The spin of five strongly repelling electrons on an octahedron

The six sites have one orbital each, and the 12 bonds are 1–2–3–4–5, 1–4, 1–5, 1–6, 2–5, 2–6, 3–5, 3–6 and 4–6. The Hamiltonian is H = −t Σ hᵢⱼ + U Σ nᵢ↑nᵢ↓, where hᵢⱼ = Σσ (c†ᵢσ cⱼσ + h.c.) hops along a bond. Here t = −1, so energies are in units of |t|.

This finite Hubbard model holds five electrons, and E(S) is its lowest energy with total spin S. Which spin does the ground state have at large U, and from which U on can that be proved?

Each U that suffices for the proof is rounded up (after a tiny safety margin that can shift even round values), and any U up to which a trial state wins is rounded down. Ratios come from the printed numbers.

The one-electron levels are −2 (twice), 0 (three times) and 4. The fully polarized state fills the lowest five, for an energy of −4.0000 at any U. There is one hole, and the product of the matrix elements −t is positive around every loop, so Nagaoka's theorem puts that state among the lowest at U = ∞. Let T be the hopping, P project on states with no doubly occupied site, and Q = 1 − P. At U = ∞ only PTP is left.

S | multiplets in P | in Q | lowest of T | lowest of PTP
1/2 | 30 | 180 | −8.0000 | −3.0000
3/2 | 24 | 60 | −6.0000 | −3.4495
5/2 | 6 | 0 | −4.0000 | −4.0000

The sextet wins at U = ∞, and since that state feels no repulsion, its energy E* ≈ −4.0000 is an upper bound at every U. For another spin, let γ be the height of PTP above E*, and κ the depth of T below E*, so that Q(H − E*)Q ≥ U − κ. With B = QTP, the Schur complement shows that this spin lies above E* once U > κ + ‖B(PTP − E*)⁻¹B†‖, and more crudely once U > κ + ‖B‖²/γ. For S = 3/2 the crude value is about 2.0000 + 17.00/0.5505. Keeping all of QHQ gives the exact U at which the spin passes E*. Each value is rounded up and verified (0.04 s in all), and covers every larger U.

S | κ | γ | ‖B‖² | U that suffices: crude | with the resolvent | with all of QHQ
1/2 | 4.0000 | 1.0000 | 23.00 | 27.1 | 14.9 | 10.1
3/2 | 2.0000 | 0.5505 | 17.00 | 32.9 | 14.9 | 11.3

So the ground state is a sextet for every U ≥ 11.3. The crude test asks for 2.9 times that, and the resolvent for 1.32 times. A trial state with S = 3/2 beats E* at U = 11.2 and below. Uncertified values of E(S) − E*, for the spins that depend on U, are:

U | S = 1/2 | S = 3/2
0.5 | −3.520 | −1.762
1 | −3.079 | −1.548
2 | −2.319 | −1.188
5 | −0.890 | −0.520
10 | −0.007 | −0.062
20 | 0.491 | 0.230
50 | 0.796 | 0.420

Other electron numbers N < 6 go the same way.

N | E* | other S | κ | γ | ‖B‖² | U with the resolvent | with all of QHQ
2 | −4.0000 (S = 1) | 0 | 0.0000 | 0.7639 | 16.00 | 4.01 | 0.01
3 | −4.5090 (S = 1/2) | 3/2 | −0.5090 | 0.5090 | 0.00 | 0 | 0
4 | −5.1231 (S = 0) | 1 | 0.8769 | 0.6198 | 18.38 | 8.99 | 5.07
4 | the same | 2 | −1.1231 | 1.1231 | 0.00 | 0 | 0